Do 6dσ and 6hδ cross in BHe⁶⁺?

An electron in ℝ³ has H = −½Δ − 5/r_A − 2/r_B in atomic units, with A and B fixed R apart. In ξ = (r_A+r_B)/R and η = (r_B−r_A)/R, the level 6dσ has axial angular momentum m = 0, 3 nodes in ξ and 2 nodes in η, and 6hδ has m = 2, no node in ξ and 3 nodes in η (the names are those of the united atom). Are their energies E(R) ever equal?

Bounds are rounded outwards (lower ones down, upper ones up). The column "apart by at least" and the percentage come from the printed bounds.

6dσ starts from charge 7's 6d as −49/72 − (7/162)R². 4sσ, 5pσ and 6dσ never cross, so at large R they end at −25/32 (n = 4 on A), −1/2 (n = 5 on A) and −25/72 (n = 6 on A), 6dσ with parabolic numbers n₁ = 3, n₂ = 2. There it is about −25/72 − 2/R + 18/(5R²).
6hδ starts from charge 7's 6h as −49/72 − 0.002115R². 3dδ, 4fδ, 5gδ and 6hδ never cross, so at large R they end at −25/18 (n = 3 on A), −25/32 (n = 4 on A), −1/2 (n = 5 on A) and −25/72 (n = 6 on A), 6hδ with parabolic numbers n₁ = 0, n₂ = 3. There it is about −25/72 − 2/R − 54/(5R²).
These series put 6dσ lower at small R and 6hδ lower at large R.

With E = −2p²/R², 2r_Ar_B(H−E) is the sum of X = −∂(ξ²−1)∂ + m²/(ξ²−1) + p²(ξ²−1) − 7Rξ on ξ > 1 and Y = −∂(1−η²)∂ + m²/(1−η²) + p²(1−η²) − 3Rη on |η| < 1. 6dσ pairs X's fourth eigenvalue α with Y's third β, and 6hδ the lowest with the fourth. As α + β grows with p and vanishes at the level, a level is above a trial energy exactly when its α + β > 0 there. On Laguerre and Legendre series, X and Y are diagonal plus a sum of squares. Dropping the squares beyond a cut gives exact floors under α and β, and zeroing the coefficients beyond it gives ceilings.
At R = 2 and p = 1.2, 6dσ has α ≤ −8.0 and β ≤ 7.6, so α + β ≤ −0.4; 6hδ has α ≥ −29.6 and β ≥ 30.9, so α + β ≥ 1.3. So 6dσ < −2(1.2/2)² < 6hδ.
At R = 3.5 and p = 2.05, 6dσ has α ≥ −9.4 and β ≥ 10.3, so α + β ≥ 0.9; 6hδ has α ≤ −33.4 and β ≤ 32.7, so α + β ≤ −0.7. So 6hδ < −2(2.05/3.5)² < 6dσ.
Hence they cross between 2 and 3.5. At 3.5, cuts at N Laguerre and L Legendre terms give:
N | L | 6hδ | 6dσ | apart by at least | time
5 | 5 | [−0.768, −0.697] | [−0.681, −0.654] | 0.016 | 10 ms
6 | 7 | [−0.7040, −0.7033] | [−0.6643, −0.6639] | 0.039 | 10 ms

Bisecting [2, 3.5], with cuts that enclose each level to 1/30 of their difference before rounding:
R | 6dσ | 6hδ | lower | N, L (each the larger of the two levels')
3 | [−0.689, −0.687] | [−0.699, −0.698] | 6hδ | 6, 8
2.5 | [−0.713, −0.712] | [−0.694, −0.693] | 6dσ | 6, 7
2.8 | [−0.6980, −0.6978] | [−0.6961, −0.6960] | 6dσ | 6, 8
2.9 | [−0.6930, −0.6929] | [−0.6972, −0.6971] | 6hδ | 6, 8
2.85 | [−0.6955, −0.6954] | [−0.6967, −0.6965] | 6hδ | 6, 8
2.82 | [−0.69691, −0.69690] | [−0.69630, −0.69629] | 6dσ | 6, 8
2.84 | [−0.69591, −0.69590] | [−0.69650, −0.69649] | 6hδ | 6, 8
2.83 | [−0.6964024, −0.6964022] | [−0.6963940, −0.6963938] | 6dσ | 7, 9
2.835 | [−0.69616, −0.69615] | [−0.69645, −0.69644] | 6hδ | 6, 8
A crossing lies in [2.83, 2.835], a range of 0.18%. The product RE falls as R grows, by the virial theorem, so the energy there is between 2.835×(−0.69616)/2.83 ≥ −0.6974 and 2.83×(−0.6964)/2.835 ≤ −0.6951, using long cuts for 6dσ's floor at 2.835 and its ceiling at 2.83.

There, uncertified, 6dσ has kinetic energy 0.555, ⟨ξ⟩ = 2.63 and ⟨η⟩ = −0.33 in its eigenfunctions of X and Y, and 6hδ has 0.725, 3.32 and −0.04, so the slopes differ by 0.170/2.83 ≈ 0.060.

Since RE falls, on a stretch [x, y] the difference 6dσ − 6hδ is at least (y × 6dσ's floor at y − x × 6hδ's ceiling at x)/y:
on [6.2, 8], (6.2×0.71 − 8×0.54)/8 ≥ 0.0102;
on [5.2, 6.2], (5.2×0.71 − 6.2×0.57)/6.2 ≥ 0.0254;
on [4.53, 5.2], (4.53×0.71 − 5.2×0.6)/5.2 ≥ 0.0185;
on [4.09, 4.53], (4.09×0.709 − 4.53×0.621)/4.53 ≥ 0.0191;
on [3.78, 4.09], (3.78×0.706 − 4.09×0.639)/4.09 ≥ 0.0134;
on [3.56, 3.78], (3.56×0.704 − 3.78×0.652)/3.78 ≥ 0.0110;
on [3.5, 3.56], (3.5×0.703 − 3.56×0.662)/3.56 ≥ 0.0291.
That excludes a crossing from 3.5 to 8.